Delsarte–Yudin and Cohn–Woo three-point bounds for 20 axes on ℝP⁴ with the Yukawa repulsion exp(−1.5r)/r

N = 20 undirected axes in ℝ⁵ act as classical particles. Two at an angle θ have the distance r = sin θ. The energy E sums exp(−1.5r)/r over all 190 pairs, and E₀ is its minimum.

Bounds are rounded outwards (lower ones down, upper ones up). The percentages that pairs and triples leave or close come from the printed bounds, and shares of the slack are rounded so that they add up.

Write exp(−1.5r)/r as f(t), with t = cos²θ. The zonal polynomials of ℝP⁴ are P₁ = (5t − 1)/4, P₂ = (21t² − 14t + 1)/8, P₃ = (429t³ − 495t² + 135t − 5)/64, P₄ = (2431t⁴ − 4004t³ + 2002t² − 308t + 7)/128, … By the addition theorem, each structure factor S_k = 1 + (1/10) Σ_pairs P_k(t) is a sum of squares. For h = Σ c_k P_k,
E = 200 c₀ − 10 h(1) + Σ_pairs (f − h) + 10 Σ_(k≥1) c_k S_k,
so E₀ ≥ 200 c₀ − 10 h(1) if h ≤ f and c₁, c₂, … ≥ 0.

Where should h touch f? The uniform moments are ⟨t^j⟩ = 1/5, 3/35, 1/21, … If S₁ to S_m vanished, a particle's 19 partners would have Σ t^j = 20⟨t^j⟩ − 1 = 3, 5/7, −1/21, … up to j = m. Rule m, the Gauss or Radau quadrature for these sums, puts w partners at each root t of a polynomial. As f's derivatives are nonnegative, its Hermite interpolant there is an h ≤ f. Each has c_k ≥ 0, and proves E₀ ≥ 10 Σ w f. The last column is the rule's own 1 + Σ w P_(m+1)(t), which no real configuration can make negative. All entries are calculated from the unrounded t and w.
m | polynomial | t (w) | f(t) | lower bound | S_(m+1)
1 | 19t − 3 | 3/19 (19) | 0.2751 | 52.27 | −0.63
2 | t(21t − 5) | 0 (6.4), 5/21 (12.6) | 0.2231, 0.3093 | 53.2561 | 1.5
At m = 3, 21t² + 14t − 3 has a root outside (0, 1). Rule 2 has S₄ = 1.4, S₅ = 0.16, S₆ = 1.6, S₇ = 0.85, S₈ = 0.85, and nothing negative up to k = 14, so by duality those degrees add nothing.

For an explicit h of degree 2, round the nodes to 0, 0.25, 0.25 (doubled where h is tangent). Calculated unrounded and shown to 6 decimals, f's divided differences are
order 0: 0.22313, 0.314995, 0.314995
order 1: 0.367461, 0.482791
order 2: 0.461319
h = 0.22313 + 0.367461t + 0.461319t(t − 0.25)
= 0.22313 + 0.252131t + 0.461319t²
= 0.313098 + 0.447742 P₁ + 0.175741 P₂.
Here f − h = t(t − 0.25)² f⁽³⁾(ξ)/6 ≥ 0, h(1) = 0.936581 and E₀ ≥ 53.253.

Could real particles follow rule 2? Call its shells A, B. The polynomials ℓ_a = Σ ℓ_ak P_k that are 1 on shell a and 0 on the others are 0.16 − 3.36 P₁, 0.84 + 3.36 P₁. Sums of their products would be uniform averages, so a pair in shell c, at t, would carry 20 Σ ℓ_ak ℓ_bk P_k(t)/n_k − ℓ_a(1)δ_bc − ℓ_b(1)δ_ac triangles with the other sides a and b, where n_k = 1, 14 counts harmonics. The table uses the unrounded t and ℓ.
ab on c | Gram determinant (best signs) | count
AA on A | 1 | 2.88
AB on A | 0.762 | 2.52
BB on A | 0.524 | 10.08
AA on B | 0.762 | 1.28
AB on B | 0.524 | 5.12
BB on B | 0.518 | 6.48
The counts aren't all integers.

For three distinct particles x, y, z let u = x·y, v = x·z, p = y·z − uv and q = (1 − u²)(1 − v²). The zonal polynomials of the azimuths about x become Q₀ = 1, Q₁ = p, Q₂ = (4p² − q)/3, Q₃ = 2p³ − pq, Q₄ = (16p⁴ − 12p²q + q²)/5, Q₅ = (16p⁵ − 16p³q + 3pq²)/3, … Averaged over triples, for i, j of the parity of k, M_k[i, j] = 18⟨u^i v^j Q_k⟩ + ⟨u^(i+j) (1 − u²)^k⟩ is positive semidefinite, by the same addition theorem, and the Gram determinant requires q ≥ p². A semidefinite program adds this up to total degree D, and interval arithmetic verifies its bound.
D | moments | nearest shells t (w) with w > 0.06, uncertified | lower bound | seconds
8 | 14 | 0 (6.4), 0.24 (12.6) | no gain | 0.2
12 | 33 | 0 (6.4), 0.24 (12.6) | no gain | 0.3
16 | 63 | 0 (6.4), 0.24 (12.6) | no gain | 0.7
20 | 107 | 0.0008 (6.4), 0.21 (3.3), 0.25 (9.3) | 53.2622 | 4.2
24 | 168 | 0.004 (6.6), 0.24 (12.4) | 53.2623 | 41

The best of 1000 numerical descents has, numerically, 12 kinds of site, with t from 7×10⁻⁶ to 0.319. Its verified energy gives 53.2623 ≤ E₀ ≤ 53.3508. Random positions average 65.07, so the correlation energy (the amount that the upper bound saves) is 11.72. Pairs alone leave 0.81% of the correlation energy. Triples close 0% of that at D = 8, 0% at D = 12, 0% at D = 16, 6.4% at D = 20 and 6.5% at D = 24, leaving 0.76%.

At D = 20 the gain over pairs (uncertified) falls to 71% without M₁, 38% without M₂ and 43% without M₃. It stays above 95% without any one of q ≥ p², M₀, M₄ and M₅. These tests don't cover the other constraints. At D = 24, S₁ to S₄ are 0, 0, 1.5, 1.4 in the relaxed optimum (where 0 means under 10⁻⁴) and 0.00013, 0.0073, 1.6, 1.1 in the trial. On the trial, the certificate's slack comes from penalized triangles (55%), M₃ (21%), M₈ (14%), M₂ (7%) and smaller terms (3%). No pair's slack can exceed the gap, so interval bounds on it show that a ground state has every r ≥ 0.3.